Conditions for an energy difference from 2-RDM bounds: H₅⁻ on a triangular lattice with spacing 1.85 Å

H₅⁻, on the sites (0,1), (1,0), (1,1), (2,0), (2,1) of a triangular lattice (axes at 60°) with spacing 1.85 Å. We keep all 6 electrons, in 5 delocalized RHF/STO-6G orbitals, named by their main parts. Filled in the mean field: 1 = s(H1) + s(H2) + s(H3) + s(H4) + s(H5), 2 = s(H1) + s(H2) − s(H4) − s(H5), 3 = s(H1) − s(H2) + s(H3) − s(H4) + s(H5). Empty: 4 = s(H1) − s(H3) + s(H5), 5 = s(H1) − s(H2) + s(H4) − s(H5).

H = Σ h_pq E_pq + ½ Σ (pq|rs)(E_pq E_rs − δ_qr E_ps), where E_pq = a_p†a_q + b_p†b_q, and a and b annihilate up and down electrons. Our bounds are for this finite model, defined by these rounded integrals, with h_pq = h_qp, (pq|rs) = (qp|rs) = (rs|pq) and all others zero. All energies are in millihartree.
h11 = −1637, h22 = −1411, h33 = −1427, h44 = −1368, h55 = −1324, h13 = 22, h14 = 114, h25 = 69, h34 = 65
(11|11) = 363, (11|22) = 320, (11|33) = 358, (11|44) = 377, (11|55) = 350, (22|22) = 382, (22|33) = 313, (22|44) = 347, (22|55) = 319, (33|33) = 383, (33|44) = 332, (33|55) = 398, (44|44) = 487, (44|55) = 278, (55|55) = 446
(12|12) = 113, (13|13) = 109, (14|14) = 105, (15|15) = 80, (23|23) = 73, (24|24) = 120, (25|25) = 96, (34|34) = 73, (35|35) = 164, (45|45) = 36
(11|13) = 2, (11|14) = −48, (11|25) = −21, (11|34) = −37, (22|13) = 31, (22|14) = 46, (22|25) = 50, (22|34) = 44, (33|13) = −47, (33|14) = −30, (33|25) = −56, (33|34) = −28, (44|13) = 99, (44|14) = −79, (44|25) = 51, (44|34) = −55, (55|13) = −95, (55|14) = 5, (55|25) = −83, (55|34) = −4
(12|15) = −12, (12|23) = 38, (12|24) = 105, (12|35) = 109, (12|45) = 52, (13|14) = −19, (13|25) = 87, (13|34) = −6, (14|25) = 35, (14|34) = 86, (15|23) = 65, (15|24) = 28, (15|35) = −77, (15|45) = 23, (23|24) = 69, (23|35) = −21, (23|45) = 43, (24|35) = 72, (24|45) = 64, (25|34) = 38, (35|45) = 28

Let Δ be the energy of the lowest triplet with 6 electrons less that of the lowest singlet with 6, which is a spin gap within these orbitals. The difference of two lower bounds only estimates Δ. A rigorous window takes each lower bound against the other state's upper bound, so its width is the sum of the two gaps. Which conditions narrow it? The variational 2-RDM (two-electron reduced density matrix) lower bound, or bootstrap, is a semidefinite program. Its unknowns are the one- and two-body moments (expectation values), and it minimizes ⟨H⟩ under conditions that the true state meets. The moments that it finds, the minimizer, need not be those of any state. They can be taken real, and averaged over spin rotations and the changes of orbitals' signs that leave H unchanged. For an open shell, averaging over rotations makes the program smaller but the bound weaker. We start with the sum rules ⟨N⟩ = 6, ⟨E_pq N⟩ = 6⟨E_pq⟩ and ⟨S²⟩ = 0 for the singlet, or ⟨N⟩ = 6, ⟨E_pq N⟩ = 6⟨E_pq⟩ and ⟨S²⟩ = 2 for the triplet, and with ⟨O†O⟩ ≥ 0 for every O that removes two electrons (the P condition), adds two (Q) or moves one (G). At each step we try further conditions, going on to larger ones, up to a limit, if none gains much. We shortlist them by their results, and from that list keep for both states the cheapest that narrows the window at least nine tenths as much as the best. Where a cost differs between the states we give the larger.

For orbital 1, say, α1 = a1†a1, β1 = b1†b1, α1′ = 1 − α1, n1 = E11, m1 = 2 − n1, q1 = n1 − 1, S1 is its spin, and z1, s1 and d1 project on zero, single and double occupation. Numbers are computed in floating point unless they are called proved. Proved bounds are rounded outwards. Unproved energies and gains can be off by 1 in their last digit, as we round them so that they add up. Working uses the printed numbers, an expectation value given without working uses the unrounded moments, and a 0 may be a small number rounded.

The upper bounds come from trial states. Their main configurations are given as the number of electrons in each orbital, with their weights rounded down.
With 6 electrons, the lowest singlet eigenvector is at −4684.791, with 22200 60.8%, 21111 9.5%, 22002 9.1%, 12120 4.6%, 22020 2.6%, 12102 2.5%.
With 6 electrons, the lowest triplet eigenvector is at −4653.252, with 22101 58.4%, 21210 12.9%, 20121 7.1%, 12111 4.4%, 21120 4.1%, 21012 3.9%.
They put Δ at 31.539.

Step 1. P, Q and G leave gaps of 26.388 and 45.895. So the difference of the two lower bounds has an error of −19.507, and the window on Δ has width 72.283.

We look at the singlet. We show a few of the moments, rounded, in units of 10⁻³. We mostly pick ones that differ a lot from the trial state's, or that a test below depends on.
moment | meaning | trial state | minimizer
d5 | orbital 5 doubly occupied | 162 | 176
n4 | electrons in orbital 4 | 391 | 474
n4n5 | electrons in orbital 4 times electrons in orbital 5 | 221 | 397
S2·S4 | spin correlation of orbital 2 and orbital 4 | −8 | −37
S4·S5 | spin correlation of orbital 4 and orbital 5 | −73 | −81
E52 | an electron from orbital 2 to orbital 5 | −39 | −49
E32E42 | electrons from orbital 2 to orbital 3 and from orbital 2 to orbital 4 | 26 | −29
Against the trial state, the minimizer changes the terms of H that move no electrons by +7.20. Among the others, it saves most on moving an electron from orbital 2 to orbital 5 (−27.19).
With K = n4 + n5 electrons excited, ⟨K(K − 1)⟩/⟨K⟩ would be 1 for double excitations alone. It is 1.25 in the trial state and 1.58 in the minimizer, whose excitations come in larger bunches.

To find the numbered tests, we scan thousands of simple inequalities at the minimizer, and pick a few that it breaks, favouring short ones with a large estimated gain. For contrast, we sometimes add one that it meets.

(1) An odd number of electrons in orbital 4 leaves a net spin. With Y = n4 − 1 and T = S4 + 2 S5, Y + 2Tz is odd, so its square is at least 1, and averaging over rotations gives 3Y² + 4T² ≥ 3.
⟨Y²⟩ = ⟨1 − n4 + 2 d4⟩ = 1000 − 474 + 2(146) = 818
⟨T²⟩ = ⟨¾ s4 + 3 s5 + 4 S4·S5⟩ = ¾(182) + 3(82) + 4(−81) = 58.5
⟨3Y² + 4T² − 3⟩ = 3(818) + 4(58.5) − 3000 = −312, which is impossible. The trial state gives 135. Mixing in 312/447 ≈ 70% of the trial state would repair it, so alone it can close at most that much of the gap.

We look at the triplet.
moment | meaning | trial state | minimizer
q5 | excess electrons in orbital 5 | −105 | −444
s5 | orbital 5 singly occupied | 761 | 321
q2q5 | excess electrons in orbital 2 times excess electrons in orbital 5 | 0 | −622
E52 | an electron from orbital 2 to orbital 5 | 31 | −122
E53E24 | electrons from orbital 3 to orbital 5 and from orbital 4 to orbital 2 | −44 | 93
Against the trial state, the minimizer changes the terms of H that move no electrons by −18.15. Among the others, it saves most on moving an electron from orbital 2 to orbital 5 (−43.45), then a pair from orbital 2 to orbital 5 (−33.83), then two electrons from orbitals 1 and 2 to orbitals 3 and 5 (−25.34).

Erdahl's T1 condition is ⟨O†O + OO†⟩ ≥ 0 for any sum O of products of three annihilators. The three-body terms cancel.
(2) This tests the amplitude for moving two electrons from orbitals 3 and 4 to orbitals 2 and 5 with the T1 operators u = a2a3b5, v = a2b3a5 and w = a3b3a4, writing (u,v) for ⟨u†v + vu†⟩.
(u,u) = ⟨α2α3β5 + α2′α3′β5′⟩ = ⟨¼ + ¼ q2q3 + ¼ q2q5 + ¼ q3q5 + ⅓ S2·S3 − ⅓ S2·S5 − ⅓ S3·S5⟩ = 250 + ¼(222) + ¼(−622) + ¼(−308) + ⅓(21) − ⅓(7) − ⅓(93) ≈ 47
(v,v) = ⟨α2β3α5 + α2′β3′α5′⟩ = ⟨¼ + ¼ q2q3 + ¼ q2q5 + ¼ q3q5 − ⅓ S2·S3 + ⅓ S2·S5 − ⅓ S3·S5⟩ = 250 + ¼(222) + ¼(−622) + ¼(−308) − ⅓(21) + ⅓(7) − ⅓(93) ≈ 37
(w,w) = ⟨α3β3α4 + α3′β3′α4′⟩ = ⟨½ − ½ s3 + ½ q3q4⟩ = 500 − ½(702) + ½(−210) = 44
(u,v) = ⟨−a3†b5†b3a5⟩ = ⟨⅔ S3·S5⟩ = ⅔(93) = 62
(u,w) = ⟨a2†b5†b3a4⟩ = ⟨⅙ E23E54 + ⅓ E53E24⟩ = ⅙(−62) + ⅓(93) ≈ 20.7
(v,w) = ⟨a2†a5†a4a3⟩ = ⟨⅙ E23E54 − ⅙ E53E24⟩ = ⅙(−62) − ⅙(93) ≈ −25.8
For O = u − v − w, (O,O) = 47 + 37 + 44 − 2(62) − 2(20.7) + 2(−25.8) = −89, which is impossible. The trial state gives 204.

(3) The spin of orbital 3 can couple to orbital 5 only while that holds one electron, and S3·S5 is −¾ in a singlet and ¼ in a triplet. So S3·S5 ≤ ¼ s5.
⟨¼ s5 − S3·S5⟩ = ¼(321) − 93 = −12.75, which is impossible. The trial state gives 18.3.

T2 is like T1, but for products of a creator followed by two annihilators. T2′ extends T2 by letting each of its two squares add its own single annihilators, on any of the same orbitals, to O. Braces limit O to some orbitals. Three sets in braces give the orbitals for each of O's three factors. Doublet or quartet limits O to that spin. We can ask that a few orbitals have a positive reduced density matrix, with only the electron numbers and spins that the other orbitals can complete. Its higher moments are new unknowns, shared with any other condition on those orbitals.
A condition's cost is its number of Lagrange multipliers: one for an equation or inequality, and r(r + 1)/2 for each spin block with r rows, which makes 1000 for P, Q and G. Its gain is the rise in the bound when we add it and solve again.
To search for good orbitals for a type of condition, we estimate the gains of many choices for one state, solve with up to three of the most promising, and list the best for that state. Other candidates may just take the orbitals of a numbered test. In all we solve with 23 conditions, and list 11.
condition | cost | singlet's gain | triplet's gain | error | width
(1) alone | 1 | 0.307 | 0.000 | −19.814 | 71.976
density matrix of {3,4} | 15 | 0.000 | 0.693 | −18.814 | 71.590
(3) for every choice of orbitals | 20 | 0.000 | 0.477 | −19.030 | 71.806
T1 on {3}{2,3}{4,5} | 24 | 0.161 | 2.693 | −16.975 | 69.429
T2 on {1,3,4}†{2}{4} | 27 | 0.000 | 0.522 | −18.985 | 71.761
doublet T2 on {1,3,4}†{4}{2,5} | 78 | 0.000 | 1.155 | −18.352 | 71.128
T2′ on {3,4} | 81 | 0.000 | 0.111 | −19.396 | 72.172
density matrix of {3,4,5} | 91 | 0.563 | 7.920 | −12.150 | 63.800
(2) for every choice of orbitals | 120 | 0.000 | 1.565 | −17.942 | 70.718
quartet T2 on {1,2}†{1,3,4,5}{2,3,4,5} | 210 | 0.636 | 1.190 | −18.953 | 70.457
T1 on {1,2,3,5} | 220 | 5.477 | 7.981 | −17.003 | 58.825
We keep T1 on {1,2,3,5}, and the gaps become 20.911 and 37.914.

Step 2. The triplet has the larger gap.
moment | meaning | trial state | minimizer
q5 | excess electrons in orbital 5 | −105 | −415
s5 | orbital 5 singly occupied | 761 | 383
z1 | orbital 1 empty | 11 | 31
E52 | an electron from orbital 2 to orbital 5 | 31 | −120
E32E54 | electrons from orbital 2 to orbital 3 and from orbital 4 to orbital 5 | −6 | −180

The negative eigenvalues of the whole T1 matrix, over spin orbitals, add up to −532 in those units, with most weight on products of the orbitals 234 (11%), 244 (10%), 245 (9%) and 235 (8%). Those of T2 add up to −1500, led by 1†15 (7%), 1†14 (7%), 1†13 (7%) and 3†24 (6%).

(4) This tests the amplitude for moving two electrons from orbitals 2 and 4 to orbitals 3 and 5 with the T1 operators u = a3b3a5, v = a2b3a4 and w = b2a3a4.
(u,u) = ⟨α3β3α5 + α3′β3′α5′⟩ = ⟨½ − ½ s3 + ½ q3q5⟩ = 14
(v,v) = ⟨α2β3α4 + α2′β3′α4′⟩ = ⟨¼ + ¼ q2q3 + ¼ q2q4 + ¼ q3q4 − ⅓ S2·S3 + ⅓ S2·S4 − ⅓ S3·S4⟩ = 117
(w,w) = ⟨β2α3α4 + β2′α3′α4′⟩ = ⟨¼ + ¼ q2q3 + ¼ q2q4 + ¼ q3q4 − ⅓ S2·S3 − ⅓ S2·S4 + ⅓ S3·S4⟩ = 192
(u,v) = ⟨a3†a5†a4a2⟩ = ⟨⅙ E32E54 − ⅙ E52E34⟩ = −33
(u,w) = ⟨−a5†b3†b2a4⟩ = ⟨−⅓ E32E54 − ⅙ E52E34⟩ = 57
(v,w) = ⟨−a2†b3†b2a3⟩ = ⟨⅔ S2·S3⟩ = 12
For O = 4u + v − w, (O,O) = 16(14) + 117 + 192 + 8(−33) − 8(57) − 2(12) = −211, which is impossible. The trial state gives 529. So alone it can close at most 211/740 ≈ 29% of the gap.

(5) The spin of orbital 1 can't pair fully with orbitals 3 and 4 at once. They have spin j ≤ 1, and its product with a spin ½ is at least −(j + 1)/2. So S1·(S3 + S4) ≥ −s1.
⟨s1 + S1·S3 + S1·S4⟩ = 31 + (−37) + (−25) = −31, which is impossible. The trial state gives 27.2.

We solve with 21 conditions, and list 11.
condition | cost | singlet's gain | triplet's gain | error | width
(4) alone | 1 | 0.000 | 0.242 | −16.761 | 58.583
(5) for every choice of orbitals | 30 | 0.000 | 0.365 | −16.638 | 58.460
T2′ on {1}†{1}{3,4} | 58 | 0.099 | 0.629 | −16.473 | 58.097
density matrix of {2,4,5} | 91 | 1.880 | 2.423 | −16.460 | 54.522
density matrix of {1,3,4} | 91 | 1.026 | 5.768 | −12.261 | 52.031
T2 on {1,3,4}†{1}{3,4} | 99 | 0.232 | 1.133 | −16.102 | 57.460
T1 on {2,3,4,5} | 220 | 0.592 | 3.075 | −14.520 | 55.158
doublet T2 on {1,3,4}†{2,5}{3,4} | 300 | 0.895 | 1.580 | −16.318 | 56.350
density matrix of {1,3,4,5} | 475 | 7.291 | 17.278 | −7.016 | 34.256
doublet T2 on {1,3,4}†{2,5}{1,3,4} | 666 | 3.798 | 4.364 | −16.437 | 50.663
T2 on {1,3,4}†{3,4}{1,2,5} | 837 | 2.272 | 2.794 | −16.481 | 53.759
We keep the density matrix of {1,3,4,5}, and the gaps become 13.620 and 20.636.

Step 3. The triplet has the larger gap.
moment | meaning | trial state | minimizer
q5 | excess electrons in orbital 5 | −105 | −370
s4 | orbital 4 singly occupied | 246 | 699
E52 | an electron from orbital 2 to orbital 5 | 31 | −135
E52² | a pair from orbital 2 to orbital 5 | 0 | −323
E32E54 | electrons from orbital 2 to orbital 3 and from orbital 4 to orbital 5 | −6 | −213

(6) This tests the amplitude for moving two electrons from orbitals 2 and 4 to orbitals 3 and 5 with the T1 operators u = a2a4b4, v = a3a4b5 and w = b3a4a5.
(u,u) = ⟨α2α4β4 + α2′α4′β4′⟩ = ⟨½ − ½ s4 + ½ q2q4⟩ = 500 − ½(699) + ½(−256) = 22.5
(v,v) = ⟨α3α4β5 + α3′α4′β5′⟩ = ⟨¼ + ¼ q3q4 + ¼ q3q5 + ¼ q4q5 + ⅓ S3·S4 − ⅓ S3·S5 − ⅓ S4·S5⟩ = 250 + ¼(−26) + ¼(−68) + ¼(−3) + ⅓(135) − ⅓(94) − ⅓(14) ≈ 235
(w,w) = ⟨β3α4α5 + β3′α4′α5′⟩ = ⟨¼ + ¼ q3q4 + ¼ q3q5 + ¼ q4q5 − ⅓ S3·S4 − ⅓ S3·S5 + ⅓ S4·S5⟩ = 250 + ¼(−26) + ¼(−68) + ¼(−3) − ⅓(135) − ⅓(94) + ⅓(14) ≈ 154
(u,v) = ⟨a3†b5†b4a2⟩ = ⟨⅓ E32E54 + ⅙ E52E34⟩ = ⅓(−213) + ⅙(−10) ≈ −73
(u,w) = ⟨−a5†b3†b4a2⟩ = ⟨−⅙ E32E54 − ⅓ E52E34⟩ = −⅙(−213) − ⅓(−10) ≈ 39
(v,w) = ⟨−a3†b5†b3a5⟩ = ⟨⅔ S3·S5⟩ = ⅔(94) ≈ 63
For O = 3u + v − w, (O,O) = 9(22.5) + 235 + 154 + 6(−73) − 6(39) − 2(63) = −206.5, which is impossible. The trial state gives 348.

We solve with 10 conditions, and list 6.
condition | cost | singlet's gain | triplet's gain | error | width
(6) with any coefficients | 6 | 0.000 | 0.482 | −6.534 | 33.774
(6) for every choice of orbitals | 60 | 0.000 | 0.476 | −6.540 | 33.780
T1 on {2,3,4,5} | 220 | 0.651 | 3.568 | −4.099 | 30.037
density matrices of {1,2,3}, {1,2,4} and {1,2,5} | 273 | 0.053 | 0.245 | −6.824 | 33.958
density matrix of {2,3,4,5} | 475 | 8.982 | 11.267 | −4.731 | 14.007
T2 on {1,3,4}†{2,5}{1,3,4} | 837 | 2.282 | 1.859 | −7.439 | 30.115
We keep the density matrix of {2,3,4,5}, and the gaps become 4.638 and 9.369.

Step 4. The triplet has the larger gap. The unit is now 10⁻⁴.
moment | meaning | trial state | minimizer
q5 | excess electrons in orbital 5 | −1055 | −3142
s4 | orbital 4 singly occupied | 2465 | 5921
q2q5 | excess electrons in orbital 2 times excess electrons in orbital 5 | 0 | −3464
E31 | an electron from orbital 1 to orbital 3 | 412 | −349
E52 | an electron from orbital 2 to orbital 5 | 309 | −1032

(7) X = m1 − q4, or 3 less the electrons in orbitals 1 and 4, takes integer values, so X² ≥ X.
⟨X⟩ = ⟨m1 − q4⟩ = 1284 − (−2608) = 3892
⟨X²⟩ = ⟨1 + m1 + 2 z1 − s4 − 2 m1q4⟩ = 10000 + 1284 + 2(139) − 5921 − 2(221) = 5199
⟨½X(X − 1)⟩ = ½(5199) − ½(3892) = 653.5, so it holds. The trial state gives 1280.

We solve with 10 conditions, and list 5.
condition | cost | singlet's gain | triplet's gain | error | width
density matrix of {1,2,3} | 91 | 0.000 | 0.000 | −4.731 | 14.007
density matrices of {1,2,3}, {1,2,4} and {1,2,5} | 273 | 0.000 | 0.000 | −4.731 | 14.007
density matrix of {1,2,3,5} | 475 | 3.895 | 7.109 | −1.517 | 3.003
T2′ on {1,2,3} | 606 | 0.000 | 0.000 | −4.731 | 14.007
all of T1 | 875 | 2.407 | 4.552 | −2.586 | 7.048
We keep the density matrix of {1,2,3,5}, and the gaps become 0.743 and 2.260.

For comparison, P, Q and G would leave 7.315 and 20.753 with all of T1 at a cost of 875, or 1.959 and 19.299 with all of T2′ at a cost of 10455.

For the member of the multiplet with Sz = S, which S₊ annihilates, instead of the average over rotations, P, Q and G alone would cost 2795 and leave an energy gap of 5.936 for the triplet.

For the conditions that we kept, the Lagrange multipliers write H as a constant plus terms with nonnegative expectation values (a sum-of-squares certificate, too long to print). Rounding them and the trial states, checking in exact arithmetic and rounding the result outwards proves −4685.534 ≤ E(singlet) ≤ −4684.791 and −4655.513 ≤ E(triplet) ≤ −4653.252.
So 29.278 ≤ Δ ≤ 32.282.